Rydberg blockade on a 16-site patch of the honeycomb lattice, at detuning Δ = 4

16 atoms sit on a triangular grid of spacing 1 (dots are empty):
 1   2   .   3   4
   .   5   6   .   7
 .   8   .   9  10
   .  11  12   .   .
 .   .   .  13   .
   .   .  14   .   .
 .   .   .  15  16
A radius of 1.3 blockades 17 pairs: 1–2, 2–5, 3–4, 3–6, 4–7, 5–6, 5–8, 6–9, 7–10, 8–11, 9–10, 9–12, 11–12, 12–13, 13–14, 14–15, 15–16. No such pair may be doubly excited. In units of half the Rabi frequency, H = −Σ σˣᵢ − Δk on the allowed configurations, where k counts excited atoms and Δ = 4. Bound the lowest energy E₀.

Bounds, including those on Hψ/ψ, ⟨k⟩ and the cliques' levels, are rounded outwards (lower ones down, upper ones up). Widths come from the printed bounds.

Keeping the blockade only inside the cliques {1,2}, {3,4}, {5,6}, {7,10}, {8,11}, {9,12}, {13,14}, {15,16} enlarges the space, which can only lower the energy. Each clique is then a superatom whose drive grows as √size, with lowest level −(4 + √(16 + 4×2))/2 > −4.45, so E₀ ≥ −8×4.45 = −35.6.

Off-diagonal elements are ≤ 0, so E₀ ≥ min Hψ/ψ for any ψ > 0 (Barta). The N(k) configurations with k excitations leave at most F(k) atoms free to be excited. Take ψ = 2.2ᵏ. Then Hψ/ψ (last column) is lowest for an excited set that leaves the most free:
k | N | such a set | its free atoms | F | −k/2.2 − 4k − 2.2F ≥
0 | 1 | {} | {1…16} | 16 | −35.2
1 | 16 | {1} | {3…16} | 14 | −35.26
2 | 103 | {1,16} | {3…14} | 12 | −35.31
3 | 344 | {1,14,16} | {3…12} | 10 | −35.37
4 | 639 | {1,3,5,7} | {9,11…16} | 7 | −33.22
5 | 655 | {1,3,5,7,9} | {11,13,14,15,16} | 5 | −33.28
6 | 343 | {1,3,5,7,9,11} | {13,14,15,16} | 4 | −35.53
7 | 76 | {1,3,5,7,9,11,13} | {15,16} | 2 | −35.59
8 | 5 | {1,3,5,7,9,11,13,15} | {} | 0 | −35.64
So this ψ gives E₀ ≥ −35.64. From above, ψ = 6.6ᵏ weights the rows by N×43.56ᵏ, mostly k = 6 (2.6%), k = 7 (25.2%) and k = 8 (72.1%). The unrounded weights give ⟨k⟩ ≥ 7.6926, so E₀ ≤ −(4 + 2/6.6)⟨k⟩ ≤ −33.10.

Now let ψ be any function of k. Barta gives E₀ ≥ −35.54 if every ratio r(k) = ψ(k+1)/ψ(k) has F(k)r(k) ≤ 35.54 − 4k − k/r(k−1). Rounding each down:
  r(0) = 35.54/16 → 2.221
  r(1) = (35.54 − 4 − 1/2.221)/14 → 2.22
  r(2) = (35.54 − 8 − 2/2.22)/12 → 2.219
  r(3) = (35.54 − 12 − 3/2.219)/10 → 2.218
  r(4) = (35.54 − 16 − 4/2.218)/7 → 2.533
  r(5) = (35.54 − 20 − 5/2.533)/5 → 2.713
  r(6) = (35.54 − 24 − 6/2.713)/4 → 2.332
  r(7) = (35.54 − 28 − 7/2.332)/2 → 2.269
and finally 35.54 − 32 − 8/2.269 ≈ 0.014 ≥ 0. This is a tridiagonal eigenproblem with squared off-diagonals (k+1)F(k) = 16, 28, 36, 40, 35, 30, 28, 16. Rayleigh's upper bound replaces F(k) by its mean (k+1)N(k+1)/N(k), giving 16, 2²×103/16 ≈ 25.8, 3²×344/103 ≈ 30.1, 4²×639/344 ≈ 29.7, 5²×655/639 ≈ 25.6, 6²×343/655 ≈ 18.9, 7²×76/343 ≈ 10.9, 8²×5/76 ≈ 4.21.

Barta's and Rayleigh's bounds, each optimized separately, with parameters counted after symmetry and widths relative to the 2.198 that driving provably gains below −32:
  ψ(k), from the two tridiagonal eigenvalues (8 parameters): [−35.5330, −33.1401], 109%
  a factor per excited atom (16 parameters): [−35.5960, −34.1773], 65%
  × a function of k (23 parameters, 0.2 s): [−35.0526, −34.1774], 40%
  × a factor per free atom (37 parameters, 0.3 s): [−34.2571, −34.1969], 2.7%
  × pair factors at distance 2 in the blockade graph (49 parameters, 0.8 s): [−34.2456, −34.1969], 2.2%
  eigenvector (all 2182 configurations): [−34.1981, −34.1980]

Eigenvectors also give E₀ ≥ −32.3256 at Δ = 3.75 and −36.0833 at 4.25. By concavity in Δ, the ground state's ⟨k⟩ lies between 4(34.198 − 32.3256) = 7.4896 and 4(36.0833 − 34.198) = 7.5412. So a measurement finds one of the 5 maximum independent sets with probability ≥ ⟨k⟩ − 7 ≥ 0.4896 (numerically 0.61).